Zero-range trimers of two identical ³⁹K bosons and one ⁶Li atom

Two identical ³⁹K bosons and one ⁶Li atom are at rest in the continuum, with orbital angular momentum L = 0. Units are such that ħ²/2m = 2/13 and 1. The ³⁹K–⁶Li and ³⁹K–³⁹K pairs have zero-range s-wave forces, which act only while the third particle's wave number q is below Λ = 1. The scattering length is a₁ = −30, −200, −1000, ∞, 1000, 300 or 20 for the first, with a₂ = −50. Enclose the trimers' energies E = −B.

Bounds and ranges are rounded outwards (lower ends down, upper ends up), with λ and each entry of Schur's maximum rounded up. Percentage excesses come from the printed bounds.

Counting levels. Below the dimer threshold, the number of levels under −B equals the number of eigenvalues above 1 of the Skorniakov–Ter-Martirosian kernel K(q, q′) on 0 < q < Λ (Birman–Schwinger). With k = ħ²/2m, a pair ij and its spectator l have kinetic energy κp² + νq², where κ = kᵢ + kⱼ and ν = kₗ + kᵢkⱼ/κ, and d(q) is the pair's inverse scattering amplitude. Passing a particle k from a pair κ to a pair κ′ contributes w/(π sin φ) times the Legendre function Q₀(z) = artanh(1/z), where sin φ = k/√(κκ′) and w counts the exchanges:
³⁹K–⁶Li has κ = 15/13 and ν = 56/195, so d₁(q) = √(0.2489q² + (13/15)B) − 1/a₁;
³⁹K–³⁹K has κ = 4/13 and ν = 14/13, so d₂(q) = √((7/2)q² + (13/4)B) − 1/a₂;
w = 1 and sin φ ≈ 0.8667 give K₁₁ ≈ 0.3673 Q₀[((15/13)q² + (15/13)q′² + B)/(2qq′)]/√(d₁(q) d₁(q′));
w = √2 and sin φ ≈ 0.2582 give K₁₂ ≈ 1.743 Q₀[((4/13)q² + (15/13)q′² + B)/((4/13)qq′)]/√(d₁(q) d₂(q′)).
K is symmetric, and its other blocks vanish. These decimals are rounded, and everything is calculated from the unrounded κ, ν and sin φ.

Scale invariance. At B = 1/a = 0 and without the cut-off, each block multiplies q^(is − 1/2) by 2w sinh(φs)/[s sin 2φ cosh(πs/2)], with q measured in units of √κ. At s = 0 these form the matrix [2.4250, 1.4806; 1.4806, 0], whose top eigenvalue is at most λ = 3.127. It falls to 1 at s₀ ∈ [1.28359, 1.28360], so when every a is infinite there is an Efimov tower, with energy ratios tending to exp(2π/s₀) ≈ 133.6. Since Q₀ is positive and falls as B grows, Schur's test rules out levels below −B if d(q) ≥ λq√(ν/κ) for all q < Λ. Take a₁ = −200. The worst q is Λ, so B ≤ max of κ(λΛ√(ν/κ) + 1/a)² − νΛ², that is of 2.51 and 9.39.

Sharper tests. A trace of K² or K⁴ below 1 also excludes levels. For two-sided bounds, K is interpolated at n Gauss points on each of about 8 panels (more at shallower depths). Analyticity bounds the error in the Hilbert–Schmidt norm by a δ ∝ 3⁻ⁿ, and no eigenvalue moves by more. For the lowest level:
test | B ≥ | B ≤ | its excess over the best lower bound | time
Schur's test | – | 9.39 | 20756% | <0.01 s
tr K² < 1 | – | 0.0505 | 12% | 0.1 s
tr K⁴ < 1 | – | 0.045140 | 0.26% | 0.1 s
n = 7, δ ≈ 0.061 | 0.027 | 0.058 | 29% | 0.2 s
n = 10, δ ≈ 0.0023 | 0.0446 | 0.0455 | 1.1% | 0.2 s
n = 14, δ ≈ 2.8×10⁻⁵ | 0.045018 | 0.045030 | 0.013% | 0.2 s
n = 19, δ ≈ 1.2×10⁻⁷ | 0.04502394 | 0.04502407 | 0.00029% | 0.3 s
At that level K's largest eigenvalues in size are about 1.000, −0.214, 0.182, 0.044 and −0.020; all but the 1 are slack in the traces. The leading eigenvector is 83% ³⁹K–⁶Li and 17% ³⁹K–³⁹K. As the depth below threshold shrinks, the three highest eigenvalues rise (uncertified; the trace runs over all, unrounded):
depth | first | second | third | tr K²
5 | 0.0229 | 9.4×10⁻⁵ | 7.1×10⁻⁷ | 0.0005440
0.5 | 0.2719 | 0.0146 | 0.00129 | 0.07750
0.05 | 0.9658 | 0.1699 | 0.0404 | 1.006
0.005 | 1.607 | 0.5043 | 0.1745 | 2.996
0.0005 | 1.978 | 0.8523 | 0.3676 | 5.017
5×10⁻⁶ | 2.184 | 1.187 | 0.6444 | 7.080
5×10⁻⁸ | 2.192 | 1.211 | 0.6793 | 7.293

The spectrum, with n = 19 (14 for the last column) and up to five levels. Depths are measured from the threshold.
a₁ | threshold B | depths of the levels | any other is shallower than
−30 | 0 | [0.03573, 0.03574] | 3×10⁻¹⁰
−200 | 0 | [0.04502, 0.04503]; [0.0001423, 0.0001424] | 3×10⁻¹⁰
−1000 | 0 | [0.04642, 0.04643]; [0.0002551, 0.0002552] | 3×10⁻¹⁰
∞ | 0 | [0.04677, 0.04678]; [0.0002875, 0.0002876]; [1.296×10⁻⁶, 1.297×10⁻⁶]; [5.005×10⁻⁹, 5.006×10⁻⁹] | 3×10⁻¹⁰
1000 | 1.154×10⁻⁶ | [0.04713, 0.04714]; [0.0003204, 0.0003205]; [3.821×10⁻⁶, 3.822×10⁻⁶]; [4.722×10⁻⁸, 4.724×10⁻⁸] | 3×10⁻¹⁰
300 | 1.282×10⁻⁵ | [0.04795, 0.04796]; [0.0003948, 0.0003949]; [8.042×10⁻⁶, 8.043×10⁻⁶] | 1×10⁻⁹
20 | 0.002885 | [0.06333, 0.06334]; [0.001274, 0.001275] | 3×10⁻⁷
At a₁ = −30, −200 and −1000 the trimer is Borromean, as no pair binds.